Sum-rule bounds on the π polarizability of 1H-azepine

1H-Azepine, C₆H₇N, is the planar ring NH–CH–CH–CH–CH–CH–CH, numbered 1 to 7 in that order. The ring atoms lie on a circle in the yz plane, with z pointing from its centre to N1 and numbers increasing from +z towards +y, and outside bonds are radial. Its bonds, and their symmetric copies, are N1–C2 = 1.39, C2–C3 = 1.35, C3–C4 = 1.48, C4–C5 = 1.35, N–H = 1.01 and C–H = 1.09 Å. Ĥ is the Coulomb Hamiltonian of 8 π electrons (42 more are frozen) in 7 orbitals: π₁² π₂² π₃² π₄² of Hartree–Fock (RHF) in cc-pVDZ, and the 3 virtual π combinations closest to the STO-3G space. Its rounded integrals define a finite-basis problem, not the continuum one. Energies are in Eh, with totals counted from E(RHF) = −285.686 Eh. The Fock levels are π₁ −0.548 (53% on N1), π₂ −0.412 (32% each on C4 and C5), π₃ −0.385 (26% each on C3 and C6), π₄ −0.237 (20% on N1), π₅ 0.181 (21% each on C2 and C7), π₆ 0.365 (25% each on C2 and C7) and π₇ 0.421 (29% each on C4 and C5). Percentages are uncertified weights of orbitals on atoms and, below, of vectors in excitations i → a of the RHF determinant (only the largest are listed).

ψ is the lowest of 254 ¹A₁ states (in C₂v). An excited state n, at ω above it, has strength s = |⟨n|Z|ψ⟩|², where Z sums the electrons' coordinates. Bound α_zz = 2Σs/ω, and likewise α_yy, in atomic units, from the sums m_k = Σsωᵏ, which are expectation values in ψ, and a sharp floor under ω. Bounds are rounded outwards. Widths are taken from the printed bounds; other table entries, intermediate steps and diagnostics use unrounded values.

Z takes ψ into 253 excited ¹A₁ states, as 47% π₄ → π₆ and 42% π₃ → π₅. The lowest (65% π₄² → π₅²) has ω ≥ Δ = 0.278. Both ψ and Δ come from an untimed diagonalization, and are then verified. The sums are m₀ = 4.78470, m₁ = 2.14547, m₂ = 0.977366 and m₃ = 0.455931. Putting every ω at Δ gives Unsöld's α_zz ≤ 2m₀/Δ = 9.5694/0.278 ≈ 34.5. The mean is a₁ = m₁/m₀ = 0.44840, so by convexity α_zz ≥ 9.5694/0.44840 ≈ 21.34. With the variance b₁² = m₂/m₀ − a₁² ≈ 0.00320, the worst case is a 2×2 matrix with elements a₁, b₁ and a* that has one level at Δ. That needs a* = 0.278 + 0.00320/(0.44840 − 0.278) ≈ 0.2968, so α_zz ≤ 9.5694/(0.44840 − 0.00320/0.2968) ≈ 21.87. From m₃ the true element is a₂ ≈ 0.7047, and 9.5694/(0.44840 − 0.00320/0.7047) ≈ 21.559 is a lower bound again. In general the sums through m_2k fix k Lanczos steps, and α_zz = 2m₀/(a₁ − b₁²/(a₂ − b₂²/…)). As the derivatives of 1/ω alternate in sign, this is too low when cut off after a_k (Gauss), and too high when closed by the a* that puts a pole at Δ (Radau):
k | a_k | b_k | a* | α_zz ≥ | ≤ | width/middle
1 | 0.4484 | 0.05660 | 0.2968 | 21.34 | 21.87 | 2.5%
2 | 0.7047 | 0.2599 | 0.4436 | 21.559 | 21.621 | 0.29%
3 | 0.9588 | 0.4051 | 0.5966 | 21.584 | 21.596 | 0.056%
4 | 1.109 | 0.5151 | 0.7954 | 21.5893 | 21.5923 | 0.014%

The 4 steps take 0.4 ms. At k = 2, Gauss puts the rounded strengths 4.581 at 0.436 and 0.204 at 0.717, and Radau 0.148 at 0.278, 4.575 at 0.448 and 0.062 at 0.871. The uncertified spectrum's main lines are 0.156 at 0.360 (45% π₃ → π₅), 3.45 at 0.435 (32% π₃ → π₅) and 0.664 at 0.452 (32% π₄ → π₆). Radau's pole at Δ gives 4.9% of its bound, but the real level only 0.83% of α_zz. The upper side has 48% of the unrounded slack. The oscillator strengths sum to 2m₁ = 4.29, against 8 active electrons.

Y takes ψ into 236 excited ¹B₂ states, as 45% π₂ → π₅, 37% π₄ → π₇ and 4.9% π₁ → π₅. The lowest (90% π₄ → π₅) has ω ≥ Δ = 0.214. Here m₀ = 3.772, so α_yy ≤ 7.544/0.214 ≈ 35.3, and then:
k | a_k | b_k | a* | α_yy ≥ | ≤ | width/middle
1 | 0.4626 | 0.06035 | 0.2287 | 16.30 | 16.90 | 3.6%
2 | 0.8433 | 0.3447 | 0.4073 | 16.462 | 16.546 | 0.51%
3 | 1.097 | 0.4383 | 0.4925 | 16.485 | 16.502 | 0.10%

By each table's last row, the difference α_zz − α_yy lies in [5.0873, 5.1073], and its sign is settled at k = 1. At a frequency ν < 0.278, 2/ω becomes 1/(ω − ν) + 1/(ω + ν). At k = 4, the ν² coefficient of α_zz lies in [112.81, 113.22], and α_zz(ν) in:
ν | k = 1 | k = 2 | k = 4
0.083 | [22.09, 22.81] | [22.354, 22.452] | [22.3963, 22.4029]
0.17 | [24.9, 26.8] | [25.34, 25.70] | [25.452, 25.495]
0.25 | [30.9, 43.8] | [31.8, 35.4] | [32.26, 33.09]